Relaxation rate of a kinetically constrained spin chain

In equilibrium the sites of an infinite chain independently hold 0 or 1, with probabilities 1/2 and 1/2. Site i is redrawn at rate 1 in the surroundings 0·00, 0·10, 1·11 and at rate 2 in the surroundings 0·01, 0·11, 1·00 (the dot is site i), and is frozen otherwise. Bound the generator's gap Δ.

All bounds are rounded outwards (lower ones down, upper ones up). The percentage width comes from the printed bounds, as does the percentage after “at least”, which is rounded down.

Minus the generator is H = Σhᵢ, where hᵢ = g(1 − average over site i), and the rate g depends on the context, which is written with a dot for that site. A site with 11 on its right is always mobile, so that string can spread to free any site, and only constants are invariant.

On 2 free sites (in parentheses) between fixed ones, the slowest blocks of H are
0(00,01,10,11)00: [[2,−1,−1,0], [−1,2,0,−1], [−1,0,3,−2], [0,−1,−2,3]]/2, characteristic polynomial x(x − 1)(2x² − 8x + 7), eigenvalues 0, 1, (4 − √2)/2, (4 + √2)/2
0(00,01,10,11)01: [[3,−2,−1,0], [−2,3,0,−1], [−1,0,1,0], [0,−1,0,1]]/2, characteristic polynomial x(x − 1)(x² − 3x + 1), eigenvalues 0, (3 − √5)/2, 1, (3 + √5)/2
0(00,01,10,11)10: [[3,−1,−2,0], [−1,3,0,−2], [−2,0,2,0], [0,−2,0,2]]/2, characteristic polynomial x(x − 2)(x² − 3x + 1), eigenvalues 0, (3 − √5)/2, 2, (3 + √5)/2
1(00,01,10,11)00: [[3,−1,−2,0], [−1,1,0,0], [−2,0,4,−2], [0,0,−2,2]]/2, characteristic polynomial x(2x³ − 10x² + 13x − 4), eigenvalues 0, 0.449, 1.43, 3.12
1(00,01,11)10: [[1,−1,0], [−1,2,−1], [0,−1,1]]/2, eigenvalues 0, 1/2, 3/2
1(00,01,10,11)11: [[2,−2,0,0], [−2,3,0,−1], [0,0,1,−1], [0,−1,−1,2]]/2, characteristic polynomial x(4x³ − 16x² + 17x − 4), eigenvalues 0, 0.329, 1.26, 2.41

On 3 free sites, the slowest blocks of H are
0(000,001,010,011,100,101,110,111)01: [[4,−2,−1,0,−1,0,0,0], [−2,5,0,−1,0,−2,0,0], [−1,0,2,0,0,0,−1,0], [0,−1,0,3,0,0,0,−2], [−1,0,0,0,5,−2,−2,0], [0,−2,0,0,−2,4,0,0], [0,0,−1,0,−2,0,3,0], [0,0,0,−2,0,0,0,2]]/2, characteristic polynomial x(16x⁷ − 224x⁶ + 1256x⁵ − 3624x⁴ + 5728x³ − 4840x² + 1933x − 248), eigenvalues 0, 0.228, 0.890, 1.24, 2.15, …
1(000,001,010,011,100,101,110,111)01: [[5,−2,−1,0,−2,0,0,0], [−2,3,0,−1,0,0,0,0], [−1,0,1,0,0,0,0,0], [0,−1,0,2,0,0,0,−1], [−2,0,0,0,6,−2,−2,0], [0,0,0,0,−2,2,0,0], [0,0,0,0,−2,0,2,0], [0,0,0,−1,0,0,0,1]]/2, characteristic polynomial x(x − 1)(4x⁶ − 40x⁵ + 141x⁴ − 218x³ + 152x² − 44x + 4), eigenvalues 0, 0.165, 0.404, 0.832, 1, …

A short certificate, checked exactly, is M = 0.25{h₁,h₂} + 0.32{h₂,h₃} + 0.28{h₃,h₄} + 0.15{h₄,h₅} + 0.3{h₁,h₃} + 0.33{h₂,h₄} + 0.37{h₃,h₅} + 0.35{h₁,h₄} + 0.65{h₂,h₅} + {h₁,h₅} + ΣᵢΣ_P aᵢ(P) g(P) Pᵢ ≥ 0, where h = Σg(P) P, with one projector P for each context:
context | g | a₁, a₂, a₃, a₄, a₅ | g − Σa
0·00 | 1 | 0, −0.04, 0.3, 0.35, 0.08 | 0.31
0·01 | 2 | 0.07, 0.3, 0.5, 0.52, 0.3 | 0.31
0·10 | 1 | −0.1, 0.1, 0.35, 0.25, 0.09 | 0.31
0·11 | 2 | 0.2, 0.55, 0.5, 0.4, 0.04 | 0.31
1·00 | 2 | 0.43, 0.48, 0.6, 0.15, 0.03 | 0.31
1·11 | 1 | 0.18, 0.25, 0.23, 0.04, −0.01 | 0.31
The anticommutators have total weight 1 at each distance up to 4, as in H², and farther terms commute and have products ≥ 0. So the translates of M add up to at most H² − 0.31H, and Δ ≥ 0.31.

Upper bounds. A test function Σₓe^(ikx)uₓ gives Δ ≤ f/S, its Dirichlet form over its variance, per site. Below, [w] is 1 where the string w occurs and 0 elsewhere. For u = [11] at k = 0, f sums probability × rate × |change|² over one direction of each move that contributes: 0(1→0)10 1/16 × 1/2 × 1; 0(1→0)11 1/16 × 1 × 1; 1(1→0)00 1/16 × 1 × 1; 1(1→0)11 1/16 × 1/2 × 4. S is the Fourier sum of the covariances at all distances. The best few distinct bounds from each length of string, with k the best multiple of π/2 or π/3 for each u:
u | mean | covariance at distance 0, 1, … | k | S | f | Δ ≤
[0] | 1/2 | 1/4 | 0 | 1/4 | 9/32 | 9/8
[10] | 1/4 | 3/16, −1/16 | π | 5/16 | 3/8 | 6/5
[11] | 1/4 | 3/16, 1/16 | 0 | 5/16 | 9/32 | 9/10
[010] | 1/8 | 7/64, −1/64, 1/64 | π | 11/64 | 11/64 | 1
[111] | 1/8 | 7/64, 3/64, 1/64 | 0 | 15/64 | 19/64 | 19/15
[1101] | 1/16 | 15/256, −1/256, −1/256, 1/256 | 2π/3 | 19/256 | 11/128 | 22/19
[11010] | 1/32 | 31/1024, −1/1024, −1/1024, −1/1024, … | π/3 | 17/512 | 11/256 | 22/17
[111010] | 1/64 | 63/4096, −1/4096, −1/4096, −1/4096, … | π/3 | 65/4096 | 119/4096 | 119/65
Optimizing u on 2, 3, 7, 9 sites (2, 4, 64, 256 parameters, 0.4 s) gives Δ ≤ 0.899, 0.762, 0.5891, 0.5883 at k = 0, 5π/12, 23π/48, 23π/48.

Lower bounds. Let εₘ be the least nonzero level of m consecutive terms with the worst fixed boundary. Terms more than 2 apart commute, so their products are ≥ 0, and ‖h‖ ≤ 2. Squaring the block and adding its translates, as Knabe did, then gives Δ ≥ (mεₘ − 2² × 2)/(m − 2), which no length below makes positive. More flexibly, a semidefinite program makes Σᵢⱼhᵢhⱼ/(m − |i − j|) − γΣhᵢ/m + Y⊗1 − 1⊗Y ≥ 0 on the block, where Y acts on the excited states of m − 1 terms, within each class of strings that they connect. Over all translates Y cancels and only distant products are missing, so H² ≥ γH and Δ ≥ γ.
m | largest matrix | εₘ ≥ | that boundary | unknowns in Y | γ | seconds
3 | 8 | 0.1648 | 1…01 | 42 | fails (≈ −0.14) | 0.02
4 | 16 | 0.1299 | 1…10 | 217 | 0.413 | 0.06
5 | 32 | 0.1467 | 1…10 | 960 | 0.565 | 0.3
6 | 64 | 0.1487 | 1…10 | 3968 | 0.5845 | 13
7 | 128 | 0.1488 | 1…10 | – | not run | 0.07
8 | 256 | 0.1488 | 1…10 | – | not run | 0.3

What mattered at m = 5. Each version of that inequality is limited by a worst block state (uncertified), whose products at distance 0, 1, … add up to about the best γ, in units of its energy. With Y = 0 it has 17, 25, 25, 30, 3% of its energy on successive terms, whereas Y forces equal shares.
version | % of its energy in the leading contexts | products by distance | γ
Y = 0 | 1·00: 30, 0·01: 29, 0·10: 20, 1·11: 16, the rest: 5 | 1.626, −0.821, −1.155, 0.081, 0.011 | none
no products beyond distance 2 | 1·00: 30, 0·01: 19, 0·00: 17, 0·10: 15, the rest: 19 | 1.529, −0.427, −0.858 | 0.243
full | 1·00: 30, 1·11: 19, 0·10: 17, 0·01: 17, the rest: 17 | 1.508, −0.402, −0.724, 0.137, 0.046 | 0.565

So 0.5845 ≤ Δ ≤ 0.5883, a width of 0.65% of the upper bound. The level ε₈ ≤ 0.1489, with ≈0, ≈0, <1, 1, 15, 49, 22, 13% of its energy on successive terms, lies at least 74% below Δ: the ends put it inside the bulk gap.